Enclosing the natural occupation numbers of H₃Se⁺

H₃Se⁺ has three equal bonds from Se, spaced evenly about the z axis at the polar angle ∠HSez, one of them in the yz plane. It has Se–H = 1.49 Å and ∠HSez = 57°. Ĥ is the Coulomb Hamiltonian of 8 electrons (28 more are frozen) in 7 orbitals: 7a₁² 5e⁴ 8a₁² of Hartree–Fock (RHF) in cc-pVDZ, and the 3 virtual combinations closest to the STO-3G space. Its rounded integrals define a finite-basis problem, not the continuum one. Energies are in mEh, with totals counted from E(RHF) = −2401.250 Eh. The Fock levels are 7a₁ −1261 (75% on Se), 5e −840 (52% on Se), 8a₁ −743 (85% on Se), 6e 3 (53% on H) and 9a₁ 136 (61% on H). Percentages are uncertified weights of orbitals on sets of like atoms and, below, of vectors in excitations i → a of the RHF determinant (only the largest are listed).

ψ is the lowest of 260 ¹A′ states (in Cs), and n₁ ≥ … ≥ n₇ are the eigenvalues of its spin-summed one-electron density matrix. Given sharp floors L under its energy and β under the next level, bound them from the energies E and occupations of trial states φ: configuration interaction truncated by excitation rank. Bounds are rounded outwards. Widths are taken from the printed bounds; other table entries, intermediate steps and diagnostics use unrounded values.

As an exception, sums of occupations come from their rounded bounds. The margin (±) from Weyl's inequality is rounded up.

The second ¹A′ level (84% 8a₁ → 6e), rounded down, is β = 385. A verified Cholesky factorization of Ĥ − β plus a rank-one term proves that only ψ lies below it (this step needs the whole matrix, and is not timed below). A converged Temple bound gives L ≈ −52.410. By Eckart, the angle between φ and ψ has sin²θ ≤ (E − L)/(β − L). Half of any orbital's occupation is a probability, sin²α, and no measurement separates two states by more than their angle, so α moves by at most θ. By min–max this holds for each n_k.

CISD lies 1.5403 above L, so θ ≤ arcsin √(1.5403/437.410) ≈ 0.05938. Its n₅ = 0.0308 has α = 0.1245, so ψ's lies between 2 sin²(0.1245 − θ) and 2 sin²(0.1245 + θ), in [0.008, 0.067]. Its n₄ = 1.9708 has α = 1.4496, so ψ's lies between 2 sin²(1.4496 − θ) and 2 sin²(1.4496 + θ), in [1.935, 1.993]. Weyl's inequality with the trace distance gives only n₅ = 0.0308 ± 0.119, which does not even prove it positive. The last column divides by the uncertified true n₅ = 0.0336.
φ | dimension | ms to find φ | E − L | θ ≤ | true θ (uncertified) | n₄ of φ | of ψ | n₅ of φ | of ψ | width/n₅
RHF | 1 | <0.1 | 52.4 | 0.354 | 0.21 | 2 | [1.760, 2] | 0 | [0, 0.240] | 7.1
CISD | 51 | 0.2 | 1.54 | 0.0594 | 0.027 | 1.9708 | [1.935, 1.993] | 0.0308 | [0.008, 0.067] | 1.8
CISDT | 134 | 0.5 | 1.45 | 0.0576 | 0.026 | 1.9706 | [1.936, 1.992] | 0.0309 | [0.009, 0.066] | 1.7
CISDTQ | 222 | 1 | 0.0122 | 0.00529 | 0.0019 | 1.9681 | [1.9654, 1.9708] | 0.0336 | [0.0309, 0.0364] | 0.16
CISDTQ5 | 253 | 2 | 0.0102 | 0.00484 | 0.0017 | 1.9681 | [1.9656, 1.9706] | 0.0336 | [0.0311, 0.0362] | 0.15

With CISDTQ5's θ ≤ 0.00484:
occupation | φ's natural orbital | in φ | α | in ψ
n₁ | 83% 7a₁ | 1.9961 | 1.5266 | [1.9951, 1.9969]
n₂ | 83% 8a₁ | 1.9766 | 1.4623 | [1.9744, 1.9786]
n₃, n₄ | 100% 5e | 1.9681 | 1.4442 | [1.9656, 1.9706]
n₅, n₆ | 100% 6e | 0.0336 | 0.1300 | [0.0311, 0.0362]
n₇ | 100% 9a₁ | 0.0238 | 0.1094 | [0.0217, 0.0260]

The weak occupations, from n₅ on, add up to [0.083, 0.099], while 8 less the others gives [0.083, 0.100]. Between 0.02 and 1.98, a common rule for choosing active orbitals, lie n₂ to n₇, and provably no others. Lowering L by 0.1 would widen n₅ to [0.025, 0.043], by 1 to [0.013, 0.063] and by 10 to [0, 0.153].

Varying Se–H, with new orbitals, CISDTQ5 gives:
Se–H | E − L | β − L | θ ≤ | n₄ of φ | of ψ | n₅ of φ | of ψ
1.30 Å | 0.00296 | 515 | 0.00240 | 1.9798 (5e) | [1.9788, 1.9808] | 0.0228 (6e) | [0.0217, 0.0238]
1.49 Å | 0.0102 | 437 | 0.00484 | 1.9681 (5e) | [1.9656, 1.9706] | 0.0336 (6e) | [0.0311, 0.0362]
1.70 Å | 0.0388 | 355 | 0.0105 | 1.9474 (5e) | [1.940, 1.954] | 0.0533 (6e) | [0.046, 0.061]
2.00 Å | 0.209 | 251 | 0.0289 | 1.8994 (5e) | [1.872, 1.924] | 0.1002 (6e) | [0.076, 0.127]
2.40 Å | 1.15 | 152 | 0.0873 | 1.7971 (5e) | [1.680, 1.890] | 0.2024 (6e) | [0.109, 0.320]

So n₅ rises at each step up to 2.00 Å.